Weighted clusters for the spin-1/2 XXZ model on a six-coordinated hexagonal net, J = (0.5, 1, 0.8), Δ = 0.5

Spins 1/2 sit on an infinite six-coordinated hexagonal net. Its 3D cell has six sites (A1 to A6), and A3(0,0,−1) is A3 shifted by (0,0,−1) cells. Each cell's 18 bonds form three symmetry classes:
class 1, J₁ = 0.5: A1–A2, A1–A3, A2–A3(0,0,−1), A4–A5(1,0,0), A4–A6, A5–A6(−1,0,1) (making chains)
class 2, J₂ = 1: A1–A4(−1,−1,0), A1–A6(1,1,0), A2–A5(0,−1,−1), A2–A6(−1,1,0), A3–A4(−1,1,0), A3–A5(2,1,0) (making chains)
class 3, J₃ = 0.8: A1–A4(0,1,0), A1–A6(−1,0,0), A2–A5(1,1,−1), A2–A6, A3–A4, A3–A5 (making chains)
H = Σ J (SˣᵢSˣⱼ + SʸᵢSʸⱼ + Δ SᶻᵢSᶻⱼ) counts each bond once, with Δ = 0.5 and ħ = 1. Bound the ground-state energy per site, e.

Bounds are rounded outwards (lower ones down, upper ones up). Unless stated otherwise, gaps and percentages come from the printed numbers.

Let t₁, t₂, t₃ be the means of ⟨SˣSˣ + SʸSʸ⟩ over each class and z₁, z₂, z₃ those of ⟨SᶻSᶻ⟩ over each class. Then e = 0.5 t₁ + t₂ + 0.8 t₃ + 0.25 z₁ + 0.5 z₂ + 0.4 z₃. One bond splits by its total Sᶻ, with levels −0.3125, 0.1875, 0.0625 in class 1; −0.625, 0.375, 0.125 in class 2; −0.5, 0.3, 0.1 in class 3. Term by term, e ≥ −0.3125 − 0.625 − 0.5 = −1.4375.

Any state bounds e from above. These repeat a unit along the given cell vectors, perhaps with commuting or disjoint gates on top, so that interval arithmetic can evaluate them on the infinite lattice.
optimized unit | repeated by | e ≤
18 unentangled spins | (2,1,0) (1,2,0) (0,0,1) | −0.5125 + 10⁻⁶
18 spins with 54 commuting gates exp(−iθSᶻSᶻ), one a bond, in local axes | (2,1,0) (1,2,0) (0,0,1) | −0.5830
one 12-site and one 6-site cluster | (2,1,0) (1,2,0) (0,0,1) | −0.5503
one 12-site and one 6-site cluster joined by four 4-site and one 2-site gate | (2,1,0) (1,2,0) (0,0,1) | −0.5705

For Anderson's cluster bound, spread one cell's total couplings, 3 for t₁, 6 for t₂, 4.8 for t₃, 1.5 for z₁, 3 for z₂ and 2.4 for z₃, over the matching terms in a cluster, to make an operator W. Averaged over its symmetry copies, ⟨W⟩ = 6e in the ground state, so e ≥ λ/6 for its lowest eigenvalue λ. The weights can be tuned, and other terms added with weights that cancel over equivalent places, since neither changes that average. These are five of 38 clusters tried with tuned weights, each the best trade-off of bound and simplicity in its size range, except IV, picked as a weaker contrast:
I, a class-1 bond with six of its ten neighbours: A1, A2, A6, A6(−1,0,0), A4(0,1,0), A5(1,1,−1), A6(1,1,0), A6(−1,1,0)
II, a class-1 bond with eight of its ten neighbours: A1, A2, A6, A6(−1,0,0), A4(0,1,0), A5(1,1,−1), A6(1,1,0), A6(−1,1,0), A4(−1,−1,0), A5(0,−1,−1)
III, a class-1 bond with eight of its ten neighbours and one further site: A1, A2, A4(−1,−1,0), A5(0,−1,−1), A6(−1,−1,0), A6, A6(−1,0,0), A4(0,1,0), A5(1,1,−1), A6(1,1,0), A6(−1,1,0)
IV, a pentagon with six of its 20 neighbours and one further site: A1, A2, A6, A4, A3, A2(1,−1,0), A3(1,−1,0), A1(1,−1,0), A4(−1,1,0), A6(−1,1,0), A4(0,1,0), A6(−1,0,0)
V, a class-1 bond with its ten neighbours and two further sites: A1, A2, A4(0,1,0), A5(1,1,−1), A6(0,1,0), A6, A6(−1,0,0), A4(−1,−1,0), A5(0,−1,−1), A6(−1,−1,0), A3, A3(0,0,−1), A6(1,1,0), A6(−1,1,0)

The table has certified lower bounds on e, with the number of free weights in brackets. The gap is from a row's best bound to the best trial state's energy, relative to that energy's magnitude, 0.5830.
cluster | sites | bonds by class | equal weights | tuned weights | added pair terms | added four-site terms | gap | seconds
I | 8 | 1+2+4 | −0.7997 | −0.7997 (2) | −0.7945 (4) | none free | 36% | 0.5
II | 10 | 1+4+4 | −0.7213 | −0.7213 (4) | −0.7207 (12) | not run | 24% | 0.6
III | 11 | 3+4+4 | −0.7135 | −0.6776 (6) | −0.6683 (18) | not run | 15% | 1
IV | 12 | 6+4+4 | −0.8506 | −0.7937 (10) | −0.7887 (24) | not run | 35% | 3
V | 14 | 7+4+4 | −0.7187 | −0.6703 (10) | −0.6523 (42) | not run | 12% | 23
On V, tuned weights close 36% of the gap from −0.7187 and added pair terms 13%. The 11 sites of III beat the 12 of IV by 0.1204.

Number the sites of V from 1 to 14. Each row's terms share its weight evenly.
for | terms | equal weight | mean in a ground state of that W | tuned weight
t₁ | 1–2 | 3/7 | 0.091 | 1.5
t₁ | 1–11, 2–12 | 6/7 | −0.228 | 0.2
t₁ | 3–5, 4–5 | 6/7 | −0.308 | 0.5
t₁ | 8–10, 9–10 | 6/7 | −0.290 | 0.8
t₂ | 1–8, 2–9 | 3 | −0.294 | 3.5
t₂ | 1–13, 2–14 | 3 | −0.323 | 2.5
t₃ | 1–3, 2–4 | 2.4 | −0.261 | 2.7
t₃ | 1–7, 2–6 | 2.4 | −0.292 | 2.1
z₁ | 1–2 | 3/14 | −0.002 | 0.8
z₁ | 1–11, 2–12 | 3/7 | −0.008 | 1
z₁ | 3–5, 4–5 | 3/7 | −0.098 | −0.1
z₁ | 8–10, 9–10 | 3/7 | −0.085 | −0.2
z₂ | 1–8, 2–9 | 1.5 | −0.076 | 1
z₂ | 1–13, 2–14 | 1.5 | −0.087 | 2
z₃ | 1–3, 2–4 | 1.2 | −0.054 | 1
z₃ | 1–7, 2–6 | 1.2 | −0.061 | 1.4
Equal weights let t₁ be −0.308 on 3–5 but 0.091 on the equivalent 1–2. Tuning gives these two terms the weights 0.25 and 1.5, and both means become −0.141 in a mixture of the tuned W's lowest states. For total Sᶻ = 0, 1, 2, 3, 4, W's lowest levels are −4.0222, −4.0156, −3.9941, −3.9449, −3.7727, and no other sector goes below the least of them. With these rounded weights, interval Cholesky factorization proves W ≥ −4.0223, so e ≥ −0.6704. The table's −0.6703 comes from a separate certificate, with the weights tuned to seven decimals.

That optimum still tells apart operators that the lattice makes equivalent. Added terms equalize the sets (a), (b) and (c) in turn, each the best of up to four tried, using six of the 32 further free weights.
set | added terms | mean just before its turn | weight
(a) | SˣSˣ + SʸSʸ on 1–9, 2–8 | 0.110 | 0.06
(a) | SˣSˣ + SʸSʸ on 11–13, 12–14 | 0.153 | 0.45
(a) | SˣSˣ + SʸSʸ on 11–14, 12–13 | −0.100 | −0.51
(b) | Sᶻ₁Sᶻ₉, Sᶻ₂Sᶻ₈ | 0.008 | 0.38
(b) | Sᶻ₁₁Sᶻ₁₃, Sᶻ₁₂Sᶻ₁₄ | 0.015 | 0.02
(b) | Sᶻ₁₁Sᶻ₁₄, Sᶻ₁₂Sᶻ₁₃ | −0.039 | −0.4
(c) | SˣSˣ + SʸSʸ on 1–10, 2–10 | 0.085 | −0.5
(c) | SˣSˣ + SʸSʸ on 1–14, 2–13 | 0.100 | 0.1
(c) | SˣSˣ + SʸSʸ on 8–11, 9–12 | 0.122 | 0.4
The 16 earlier weights are now 1.37, 1.51, 0, 0.12, 2.9, 3.1, 2.44, 2.36, 0.72, 0.71, 0.08, −0.01, 1.6, 1.4, 1.16, 1.24. With this rounding, W ≥ −3.9377, so e ≥ −0.6563, a gain of 0.0141. With unrounded weights, the three steps bring 78%, 14% and 8% of the gain. The table's −0.6523 comes from a separate certificate, with all 42 free weights tuned to seven decimals.

The best lower bound is the table's entry for V with added pair terms, whose certificate isn't printed. So −0.6523 ≤ e ≤ −0.5830, which is 0.0705 to 0.1398 below the unentangled state's −0.5125.
uncertified mean | optimum of cluster V | best trial state | difference × coefficient in e
t₁ | −0.1052 | −0.1138 | −0.0043
t₂ | −0.3104 | −0.2757 | 0.0347
t₃ | −0.2851 | −0.2573 | 0.0222
z₁ | −0.0207 | −0.0136 | 0.0018
z₂ | −0.0717 | −0.0517 | 0.0100
z₃ | −0.0502 | −0.0382 | 0.0048
The last column adds up to 0.0692, which differs from cluster V's gap of 0.0693 owing to rounding.

Retuning cluster III, without added terms, at other values of Δ gives these bounds, beside some of its uncertified means:
Δ | e ≥ | z₁ | z₂ | z₃
−0.1 | −0.6000 | −0.02 | −0.06 | −0.05
0.1 | −0.6237 | −0.03 | −0.06 | −0.05
0.3 | −0.6494 | −0.04 | −0.07 | −0.06
0.7 | −0.7091 | −0.06 | −0.08 | −0.07
0.9 | −0.7509 | −0.08 | −0.11 | −0.10
1.3 | −0.8604 | −0.10 | −0.14 | −0.14
Used as a trial state at another Δ, the original ground state has energy e + (0.5 z₁ + z₂ + 0.8 z₃)(Δ − 0.5), which can't be below that row's bound. Since e ≤ −0.5830, Δ = 1.3 gives 0.5 z₁ + z₂ + 0.8 z₃ ≥ (−0.8604 + 0.5830)/0.8 ≥ −0.347 and Δ = −0.1 gives 0.5 z₁ + z₂ + 0.8 z₃ ≤ (−0.6000 + 0.5830)/(−0.6) ≤ 0.029.